Anticommutation bounds for the Kitaev–Ising model on a ring of 11 with one edge capped

With Pauli matrices X, Y, Z on 12 sites, H is the sum of
ZᵢZⱼ + 3XᵢXⱼ on i–j = 1–11, 2–12, 3–4, 5–6, 7–8
ZᵢZⱼ + 3YᵢYⱼ on i–j = 1–12, 2–3, 6–7, 9–10
4ZᵢZⱼ on i–j = 1–2, 4–5, 8–9, 10–11
Bound its lowest eigenvalue E₀.

Bounds, including those on the stars' eigenvalues, are rounded outwards (lower ones down, upper ones up). Percentages come from the printed bounds.

The 22 terms alone give E₀ ≥ −9×1 − 9×3 − 4×4 = −52. If strings P anticommute in pairs, (Σ cP)² = Σ c². Split H into such groups, and add up their minima:
  3X₁X₁₁ + 3Y₁Y₁₂ + 4Z₁Z₂ ≥ −√34
  3X₂X₁₂ + 3Y₂Y₃ ≥ −√18
  3X₃X₄ + 4Z₄Z₅ ≥ −5
  3X₅X₆ + 3Y₆Y₇ ≥ −√18
  3X₇X₈ + 4Z₈Z₉ ≥ −5
  3Y₉Y₁₀ + 4Z₁₀Z₁₁ ≥ −5
  the 9 terms left, one by one, ≥ −9
So E₀ ≥ −9×1 − √34 − 2×√18 − 3×5 ≥ −38.317.

Halving some terms between two groups does better:
  Z₁Z₁₁ ≥ −1
  3X₁X₁₁ + 3Y₁Y₁₂ + 2Z₁Z₂ ≥ −√22
  Z₂Z₁₂ ≥ −1
  1.5X₂X₁₂ + Z₁Z₁₂ ≥ −√3.25
  1.5X₂X₁₂ + 1.5Y₂Y₃ + 2Z₁Z₂ ≥ −√8.5
  Z₃Z₄ + 1.5Y₂Y₃ ≥ −√3.25
  1.5X₃X₄ + Z₂Z₃ ≥ −√3.25
  1.5X₃X₄ + 2Z₄Z₅ ≥ −2.5
  Z₅Z₆ + 1.5Y₆Y₇ ≥ −√3.25
  1.5X₅X₆ + Z₆Z₇ ≥ −√3.25
  1.5X₅X₆ + 2Z₄Z₅ ≥ −2.5
  Z₇Z₈ + 1.5Y₆Y₇ ≥ −√3.25
  3X₇X₈ + 4Z₈Z₉ ≥ −5
  Z₉Z₁₀ ≥ −1
  3Y₉Y₁₀ + 4Z₁₀Z₁₁ ≥ −5
So E₀ ≥ −3×1 − √22 − 6×√3.25 − √8.5 − 2×2.5 − 2×5 ≥ −36.423.

Or split H into stars, each with half of each of one site's bonds. Their lowest eigenvalues are at least −3.779 for {1,2}, −2.68 for {3,6,7,12} and −3.001 for {4,5,8,9,10,11}, so E₀ ≥ −36.284.

From above, take a stabilizer state with Z₁Z₁₂ = Y₁Y₁₂ = Z₂Z₃ = Y₂Y₃ = Z₆Z₇ = Y₆Y₇ = Z₉Z₁₀ = Z₄Z₅ = Z₈Z₉ = Z₁₀Z₁₁ = −1. The other 12 terms average 0, as each anticommutes with one of these (Z₁Z₁₁ with Y₁Y₁₂, X₁X₁₁ with Z₁Z₁₂, Z₂Z₁₂ with Y₁Y₁₂, X₂X₁₂ with Z₁Z₁₂, Z₃Z₄ with Y₂Y₃, X₃X₄ with Z₂Z₃, Z₅Z₆ with Y₆Y₇, X₅X₆ with Z₆Z₇, …). So E₀ ≤ −3×4 − 3×3 − 4×1 = −25.

A Lanczos vector on 4096 states certifies E₀ ≤ −30.93387. Relative to that upper bound, the groups are 18% off, the stars 17% and the stabilizer state 19%. A moment bound minimizes ⟨H⟩ requiring only ⟨O†O⟩ ≥ 0, for O in the span of 1 and:
  the 36 single Paulis (110 moments after symmetry): E₀ ≥ −49.609, 60% off
  the 22 terms, knowing only which anticommute (Lovász): E₀ ≥ −35.590, 15% off
  the terms, with their true products (222 moments): E₀ ≥ −34.535, 12% off
  + all strings on a site or bond (766 moments, 0.2 s): E₀ ≥ −32.273, 4.3% off
  + products of touching terms (1331 moments, 0.9 s): E₀ ≥ −31.270, 1.1% off

Uncertified means of each type of term:
term | Lovász | last relaxation | a ground state
ZZ on 1–11, 2–12, 3–4, … | −0.767 | −0.679 | −0.713
XX | −0.645 | −0.606 | −0.628
ZZ on 1–12, 2–3, 6–7, … | −0.817 | −0.512 | −0.463
YY | −0.620 | −0.540 | −0.525
ZZ on 1–2, 4–5, 8–9, … | −0.710 | −0.642 | −0.612